Is there a gap in a qubit chain with the move 0011 ↔ 0101?

Each site of an infinite chain has the states |0⟩, |1⟩, and H = Σhᵢ, where hᵢ acts on 4 consecutive sites as P₁ + P₂, with orthogonal projectors on
P₁: |0011⟩ − 3|0101⟩
P₂: the span of |0111⟩, |1000⟩, |1110⟩
Bound Δ, the infimum of the positive spectrum over all finite defects and domain walls between zero-energy states.

All bounds are rounded outwards (lower ones down, upper ones up). The percentage width comes from the printed bounds.

The moves conserve the count N(1). Up to period 3, the repeating patterns on which no term acts are 0, 1, 001 and 011.

Upper bounds. H maps a finite defect in such patterns only to other shapes and positions of it, and any positive level among these is at least Δ. A search of thousands of defects for low levels gave these examples:
- …000 1001 010010… and …000 10001 100100… form a closed class, which stays in place. On it 10H = [[9,−3], [−3,11]]. Here the lowest level is (10 − √10)/10 ≤ 0.6838.
- …000 110110…, …000 10 101101… and …000 1001 110110… form a closed class, which stays in place. On it 10H = [[1,−3,0], [−3,18,−3], [0,−3,21]]. Here the lowest level is at most 0.04734, a root of 100x³ − 400x² + 399x − 18.
- …001001 100100…, …010010 1 010010… and …100100 011 010010… form a closed class, which stays in place. On it 10H = [[1,−3,0], [−3,18,−3], [0,−3,11]]. Here the lowest level is (10 − √91)/10 ≤ 0.04607.

On 5 sites, h₁+h₂ splits the strings on which it acts into connected classes:
00011 00101 (and 2 more with this spectrum): [[1,−3], [−3,9]]/10, eigenvalues 0, 1
00111 01011: [[11,−3], [−3,9]]/10, characteristic polynomial 10x² − 20x + 9, eigenvalues (10 − √10)/10, (10 + √10)/10
01000 (and 8 more with this spectrum): 1
01110: 2

On 7 sites, h₁+h₂+h₃+h₄ has these classes:
0000011 0000101 (and 6 more with this spectrum): [[1,−3], [−3,9]]/10, eigenvalues 0, 1
0000111 0001011 (and 4 more with this spectrum): [[11,−3], [−3,9]]/10, characteristic polynomial 10x² − 20x + 9, eigenvalues (10 − √10)/10, (10 + √10)/10
0001000 (and 32 more with this spectrum): 1
0001101 0010011 0010101 (and 2 more with this spectrum): [[1,0,−3], [0,1,−3], [−3,−3,18]]/10, eigenvalues 0, 1/10, 19/10
0001110 0010110 (and 4 more with this spectrum): [[21,−3], [−3,9]]/10, characteristic polynomial 5x² − 15x + 9, eigenvalues (15 − 3√5)/10, (15 + 3√5)/10
0001111 0010111 (and 5 more with this spectrum): [[11,−3], [−3,19]]/10, eigenvalues 1, 2
0011011 0100111 0101011: [[1,0,−3], [0,11,−3], [−3,−3,18]]/10, characteristic polynomial (x − 1)(100x² − 200x + 9), eigenvalues (10 − √91)/10, 1, (10 + √91)/10
0011110 0101110: [[21,−3], [−3,29]]/10, eigenvalues 2, 3
0111000: 3
0111001 (and 13 more with this spectrum): 2

Lower bounds. Let εₘ be the least nonzero level of m consecutive terms with open ends. Terms more than 3 apart commute, so their products are ≥ 0, and ‖h‖ ≤ 1. Squaring the block and adding its translates, as Knabe did, then gives Δ ≥ (mεₘ − 3²)/(m − 3), which no length below makes positive. More flexibly, a semidefinite program makes Σᵢⱼhᵢhⱼ/(m − |i − j|) − γΣhᵢ/m + Y⊗1 − 1⊗Y ≥ 0 on the block, where Y acts on the excited states of m − 1 terms, within each class of strings that they connect. Over all translates Y cancels and only distant products are missing, so H² ≥ γH and Δ ≥ γ.
m | largest matrix | εₘ ≥ | in the class of | unknowns in Y | γ | seconds
4 | 3 | 0.0460 | 0011011 | 47 | fails (≈ −0.80) | 0.07
5 | 5 | 0.0460 | 00011011 | 121 | fails (≈ −0.10) | 0.1
6 | 5 | 0.0460 | 000011011 | 290 | fails (≈ −0.10) | 0.3
7 | 8 | 0.0460 | 0000011011 | 668 | 0.00966 | 4
8 | 8 | 0.0460 | 00000011011 | 1502 | 0.0168 | 11
9 | 13 | 0.0456 | 001100110011 | 3330 | 0.0169 | 27

What mattered at m = 8. Each version of that inequality is limited by a worst block state (uncertified), whose products at distance 0, 1, … add up to about the best γ, in units of its energy. With Y = 0 it has <1, 1, 6, 12, 18, 31, 12, 20% of its energy on successive terms (averaged over degenerate states), whereas Y forces equal shares.
version | % of its energy in the leading parts of h | products by distance | γ
Y = 0 | P₁: 95, P₂: 5 | 1.000, ≈0, −1.272, ≈0, ≈0, ≈0, ≈0, ≈0 | none
no products beyond distance 3 | P₁: 100 | 1.000, ≈0, −1.367, ≈0 | none
full | P₁: 100, the rest: <1 | 1.0000, ≈0, −1.0769, ≈0, 0.0938, ≈0, ≈0, ≈0 | 0.0168

So 0.0169 ≤ Δ ≤ 0.04607, a width of 63% of the upper bound.